Sums of squares for a spin-½ chain with XXZ, YXY and ZZ terms

Each site n ∈ ℤ has a spin ½, with Pauli matrices Xₙ, Yₙ, Zₙ, and

H = Σₙ [XₙXₙ₊₁Zₙ₊₂ − 1.5 YₙXₙ₊₁Yₙ₊₂ − 0.5 ZₙZₙ₊₁].

Bound the ground-state energy per site, e, by writing H as a constant plus squares.

Bounds are rounded outwards (lower ones down, upper ones up), but values after ≈ are rounded to the nearest. Gaps come from the printed numbers.

Term by term, e ≥ −3. Anticommuting terms do better: (X₁X₂Z₃ − 0.5Z₂Z₃ − 1.5Y₃X₄Y₅)² = 3.5, so e ≥ −√3.5 ≥ −1.871.

A square A†A has a nonnegative mean, and a Pauli string's lies in [−1, 1]. Write ≃ for equality once summed over translates.
A = 7 − 2Z₃Z₄ − 6Y₁X₂Y₃ + 3X₂X₃Z₄ + X₃X₄Z₅ has A†A = 99 − 28Z₃Z₄ − 84Y₁X₂Y₃ + 42X₂X₃Z₄ + 14X₃X₄Z₅ + 4Y₃Y₄Z₅ ≃ 99 − 28Z₁Z₂ + 56X₁X₂Z₃ − 84Y₁X₂Y₃ + 4Y₁Y₂Z₃.
The summand of H is then ≃ (1/56) A†A − 99/56 − (1/14) Y₁Y₂Z₃, so e ≥ −99/56 − 1/14 = −103/56 ≈ −1.8393.

Matrix-product states of bond dimension χ give e ≤ −1.082 (χ = 2), −1.49999 (χ = 4), −1.606 (χ = 8), −1.649 (χ = 16) and −1.650 (χ = 32). The best product state found has −0.750, which puts the correlation energy at about 0.900. Gaps to −1.650 below are fractions of that.

A semidefinite program finds the best squares built from all strings, of limited length, in a window of sites, with leftover terms of H bounded by their size:

most factors | most sites spanned | window | strings | e ≥ | gap | time
1 | 1 | 4 | 13 | −3 | 150% | 0.01 s
1 | 1 | 12 | 37 | −3 | 150% | 0.02 s
2 | 2 | 4 | 40 | −1.970 | 36% | 0.02 s
2 | 2 | 10 | 112 | −1.956 | 34% | 0.3 s
2 | 3 | 6 | 100 | −1.811 | 18% | 0.2 s
3 | 3 | 4 | 112 | −1.859 | 23% | 0.1 s
3 | 3 | 6 | 208 | −1.714 | 7.1% | 2 s
2 | 3 | 10 | 184 | −1.796 | 16% | 2 s

So −1.714 ≤ e ≤ −1.650. The lower bound comes from the row (3, 3, 6), by a separate certificate that is not printed. The row (2, 3, 6) falls from −1.811 to −1.844 when the squares may not use XₙZₙ₊₁ anywhere, −1.844 without Xₙ, −1.838 without Yₙ, −1.836 without YₙYₙ₊₂, −1.836 without YₙXₙ₊₁, −1.827 without YₙXₙ₊₂, −1.820 without YₙYₙ₊₁ and −1.818 without ZₙYₙ₊₁. Other strings, which it uses no more than these, were not tested.

uncertified mean | best row's optimum | trial state
XₙXₙ₊₁Zₙ₊₂ | −0.291 | −0.209
YₙXₙ₊₁Yₙ₊₂ | 0.863 | 0.903
ZₙZₙ₊₁ | 0.255 | 0.173
YₙYₙ₊₁Zₙ₊₂ | 0.089 | 0.049